How strongly is ²⁴Mg⁺–⁴He bound?

Let ρ = r/(3.4 Å) > 0 be the scaled separation in ²⁴Mg⁺–⁴He, and u = 1/ρ. At rotational quantum number J, in cm⁻¹,

H = −B d²/dρ² + BJ(J + 1)u² + V, B = 0.4252, V = −135.3u⁴ + 343.3u⁶ − 1223.3u⁸ + 1661u¹⁰ − 880.7u¹² + 166.6u¹⁴.

B belongs to the reduced mass 3.43 daltons. V was fitted to counterpoise-corrected CCSD(T) energies in a diffuse triple-zeta basis from 2.8 to 6.3 Å (rms error 0.07% of the depth), so its coefficients are not the true long-range constants. The rounded numbers define H, whose continuum starts at 0.

Bound the lowest energy E at J = 0, and find the highest J at which H has a negative eigenvalue. All claims are about this model, not about experiment.

Bounds, including the tabulated min U and any figure marked "at least" or "at most", are rounded outwards (lower ones down, upper ones up). The percentages below come from the printed numbers.

V is lowest at u = 0.9682 (r = 3.512 Å), so E ≥ −70.03. The harmonic quantum there is 47.01. For any W(u), H = B(−d/dρ + W)(d/dρ + W) + U at J = 0, with U = V − 0.4252(W² + u² dW/du), so E ≥ min U. The wall 166.6u¹⁴ keeps U bounded below only if W has degree at most 7, with a top coefficient of at most 19.8 in size. With a constant and one power, the bounds and their slack (the distance to the best upper bound below, −48.902) are:

W | min U | slack/zero-point energy (21.1)
12 − 13u | −65 | 76%
11.8 − 14u² | −60 | 53%
11.3 − 14u³ | −55.3 | 30%
10.8 − 13.99u⁴ | −51.7 | 13%
7.1 − 9.6u⁵ | −55.0 | 29%
5 − 6.6u⁶ | −58.2 | 44%
3.2 − 4.5u⁷ | −61 | 57%

The best of these has U ≈ −49.595 − 6.811u⁴ + 23.794u⁵ + 343.300u⁶ − 1306.520u⁸ + 1661.000u¹⁰ − 880.700u¹² + 166.600u¹⁴, with minima −49.60 at u = 0.09, −51.60 at u = 0.92 and −50.85 at u = 1.35. Each row below adds the power for which the search found the highest bound (the time is for its last solution alone):

added | W | min U | slack | time
u⁷ | 10.96 − 15.2u⁴ + 0.52u⁷ | −51.1 | 10% | 200 ms
u³ | 8.6536 + 31.269u³ − 50.5619u⁴ + 6.5037u⁷ | −48.934 | 0.15% | 700 ms
u | 10.7262 − 5.1275u + 39.9213u³ − 56.6776u⁴ + 7.0241u⁷ | −48.933 | 0.15% | 200 ms
u⁶ | 10.69464 − 6.2296u + 49.6803u³ − 70.528u⁴ + 9.3452u⁶ + 2.901u⁷ | −48.932 | 0.14% | 200 ms
u² | 4.62382 + 61.4492u − 233.24058u² + 404.5262u³ − 298.5939u⁴ + 76.8007u⁶ − 19.7028u⁷ | −48.923 | 0.10% | 200 ms
u⁵ | −10.7083 + 184.2047u − 630.4324u² + 1074.6728u³ − 924.0812u⁴ + 308.0624u⁵ + 13.3075u⁶ − 19.1656u⁷ | −48.919 | 0.081% | 200 ms

From above, ρ^55 exp(−50.4ρ) has ⟨uⁿ⟩ = 100.8ⁿ(110 − n)!/110!. Its kinetic energy is 9.909 and ⟨V⟩ = −100.812 + 233.515 − 789.269 + 1056.966 − 575.182 + 116.299, so E ≤ −48.57. With the same exponential, Ritz's method gives −48.887 with ρ^54 to ρ^57, −48.901 with ρ^52 to ρ^61 and −48.902 with ρ^45 to ρ^74. The dissociation energy of ²⁴Mg⁺–⁴He thus lies in [48.902, 48.919] cm⁻¹, at least 69.8% of the well's depth. The harmonic level, min V plus half the quantum or −46.525, is too high by at least 2.3.

Rotation unbinds the pair once 0.4252J(J + 1) + U/u² ≥ 0 everywhere. With W = 0, V/u² ≥ −79.50, which rules out J ≥ 14. With W = 10.4u − 15.6u⁴,

U/u² ≈ −50.412 − 135.300u² + 164.501u³ + 343.300u⁴ − 1326.777u⁶ + 1661.000u⁸ − 880.700u¹⁰ + 166.600u¹² ≥ −65.464,

and 0.4252·12·13 = 66.3312 rules out J ≥ 12. At J = 11, 60 powers of ρ give an energy of at most −4.40. So the last bound rotational level of ²⁴Mg⁺–⁴He has J = 11.

Gaps and ratios use the printed bounds unless stated. Intermediate decimals and uncertified values are each rounded from full precision, but the harmonic level uses the printed min V and quantum. The final lower bound is that of the W with 8 adjustable terms.